Is there a gap in a weighted Motzkin chain?

Each site of an infinite chain has the states |0⟩, |u⟩, |d⟩, and H = Σhᵢ, where hᵢ acts on 2 consecutive sites as P₁ + P₂ + P₃ + P₄, with orthogonal projectors on
P₁: |0u⟩ − |u0⟩
P₂: |d0⟩ − |0d⟩
P₃: |00⟩ − |ud⟩
P₄: |du⟩
Bound Δ, the infimum of the positive spectrum over all finite defects and domain walls between zero-energy states.

Lower bounds on the levels εₘ are rounded down.

The moves conserve the count N(u) − N(d). Up to period 3, the repeating patterns on which no term acts are u and d.

On 3 sites, h₁+h₂ splits the strings on which it acts into connected classes:
000 0ud u0d ud0: [[2,−1,0,−1], [−1,2,−1,0], [0,−1,2,−1], [−1,0,−1,2]]/2, eigenvalues 0, 1 (×2), 2
00u 0u0 u00 uud udu (and 1 more with this spectrum): [[2,−1,0,0,−1], [−1,2,−1,0,0], [0,−1,2,−1,0], [0,0,−1,1,0], [−1,0,0,0,3]]/2, characteristic polynomial (x − 1)(16x⁴ − 64x³ + 76x² − 24x + 1), eigenvalues 0.0489, 0.412, 1, 1.59, …
0uu u0u uu0 (and 1 more with this spectrum): [[1,−1,0], [−1,2,−1], [0,−1,1]]/2, eigenvalues 0, 1/2, 3/2
0du d0u du0: [[3,−1,0], [−1,2,−1], [0,−1,3]]/2, eigenvalues 1/2, 3/2, 2
duu (and 1 more with this spectrum): 1

Lower bounds. Let εₘ be the least nonzero level of m consecutive terms with open ends. Terms more than 1 apart commute, so their products are ≥ 0, and ‖h‖ ≤ 1. Squaring the block and adding its translates, as Knabe did, then gives Δ ≥ (mεₘ − 1)/(m − 1), which no length below makes positive. A semidefinite program also looks for a γ for which H² − γH splits into positive m-term pieces and positive distant products, so Δ ≥ γ.
m | largest matrix | εₘ ≥ | in the class of | unknowns in the program | γ | seconds
2 | 5 | 0.0489 | 00u | 4 | fails (≈ −0.88) | 0.02
3 | 12 | 0.0345 | 000u | 50 | fails (≈ −0.037) | 0.05
4 | 30 | 0.0463 | 000uu | 371 | none | 0.1
5 | 76 | 0.0517 | 00uuuu | – | not run | 0.06
6 | 196 | 0.0468 | 00uuuuu | – | not run | 0.2

Upper bounds. H maps a finite defect in such patterns only to other shapes and positions of it, and any positive level among these is at least Δ (z is the Bloch phase per step, tried at ±1). A search of hundreds of defects for low levels gave these examples:
- …ddd uuu… cannot move. On it H = 1.
- …uuu 0 uuu… only hops, in steps of 1. On it 2H = 2 − z − z⁻¹. Its rank is 0 at z = 1 but 1 at z = −1. So a band rises continuously from zero, as about 0.50 times the squared change in wave number.

Hence Δ = 0, and no block of any length could give a positive bound.